A strict-correlation bound on the ground state of three electrons hopping on 8 sites of a triangular lattice

A finite lattice model has three spin-polarized electrons, at most one per site. Along two unit vectors at 60°, the sites are A (2,0), B (3,0), C (2,1), D (3,1), E (2,2), F (3,2), G (0,3), H (1,3):

   A B
    C D
     E F
  G H

The Coulomb pair energy 60/r is rounded to w = 60, 35, 30, 23, 20 at squared distances r² = 1, 3, 4, 7, 9. A uniform field, adding 12 per unit of the first coordinate, gives the rounded site energies v = A 24, B 36, C 24, D 36, E 24, F 36, G 0, H 12. With n_i counting the particles on site i, the Hamiltonian is Ĥ = T + Σ v_i n_i + W, where W is the total repulsion and T hops with amplitude −t = −5 along the bonds AB, AC, BC, BD, CD, CE, DE, DF, EF, EH, GH. E₀ is its lowest eigenvalue.

Bounds are rounded outwards (lower ones down, upper ones up). Gaps come from the printed numbers.

The pair energies are
   B  C  D  E  F  G  H
A 60 60 35 30 23 23 23
B    60 60 35 30 20 23
C       60 60 35 30 35
D          60 60 23 30
E             60 35 60
F                23 35
G                   60

Upper bounds. Without hopping, the best configuration (list of occupied sites) is AFG, with repulsion 23 + 23 + 23 = 69 and site energy 60, so E₀ ≤ 129. A trial vector from diagonalizing 56 states gives E₀ ≤ 119.01, with ⟨n⟩ = A 0.86, B 0.09, C 0.07, D 0.14, E 0.25, F 0.58, G 0.97, H 0.05 (rounding makes them total 3.01). Gaps are relative to the 9.99 that hopping gains.

Lower bounds. For any potential u, Ĥ = (T + Σ (v_i + u_i) n_i) + (W − Σ u_i n_i). The first part describes free fermions, and is at least the sum of its lowest filled levels, which are rounded down here. The second is classical, and is at least its minimum over the 56 configurations.
1. Take u = 0. The filled levels sum to −1.95 + 10.25 + 14.45 = 22.75. The classical minimum is 69, at AFG. So E₀ ≥ 91.75 (gap 273%).
2. Take u = −v, which leaves bare hopping. The filled levels sum to −16.22 − 7.53 − 4.50 = −28.25. The classical minimum is 69 + 60 = 129, at AFG. So E₀ ≥ 100.75 (gap 183%).
3. Take the mean field of the trial occupations, Σ_{j≠i} w_ij ⟨n_j⟩, rounded and shifted: u = (7, 59, 80, 61, 61, 20, 0, 70). The filled levels sum to −0.31 + 30.20 + 54.27 = 84.16. The classical minimum is 118 − 209 = −91, at BCH. So E₀ ≥ −6.84 (gap 1260%).
4. Maximize over u, which is Kohn–Sham theory with the strictly correlated functional, and round: u = (12, 14, 31, 12, 19, 0, 25, 32). The filled levels sum to 23.64 + 28.52 + 33.11 = 85.27. The classical minimum is 81 − 49 = 32, at ADG (tied with ADH, AEG, AFG, BEG, BGH and CFG). So E₀ ≥ 117.27 (gap 17%).

Before u is rounded, mixtures of the free ground states and of the classical minima share one density, A 0.76, B 0.13, C 0.11, D 0.17, E 0.27, F 0.54, G 0.94, H 0.08 (uncertified). The determinant of the filled levels is itself a trial state, with energy at most 120.7. The gap of 1.74 has two sources: the trial vector lies 0.73 above step 4's sum of levels and 1.01 above its classical minimum. Eight of the vector's likeliest configurations are
configuration | repulsion W | Σu | W − Σu above its minimum | probability
AFG | 23 + 23 + 23 = 69 | 37 | 0 | 0.469
AEG | 30 + 23 + 35 = 88 | 56 | 0 | 0.212
ADG | 35 + 23 + 23 = 81 | 49 | 0 | 0.118
BFG | 30 + 20 + 23 = 73 | 39 | 2 | 0.053
CFG | 35 + 30 + 23 = 88 | 56 | 0 | 0.040
BEG | 35 + 20 + 35 = 90 | 58 | 0 | 0.024
AFH | 23 + 23 + 35 = 81 | 44 | 5 | 0.018
AGH | 23 + 23 + 60 = 106 | 69 | 5 | 0.014

Changing the hopping, with u optimized anew and each gap relative to that hopping's gain:
t | E₀ ≥, with u = 0 | E₀ ≥, best u | E₀ ≤ | gap
1 | 103.2 | 128.5629 | 128.5896 | 6.5%
3 | 98.2 | 124.60 | 125.16 | 15%
5 | 91.7 | 117.27 | 119.01 | 17%
10 | 71.3 | 93.53 | 98.12 | 15%
30 | −35.3 | −14.76 | −5.18 | 7.1%
100 | −428.6 | −406.10 | −394.64 | 2.2%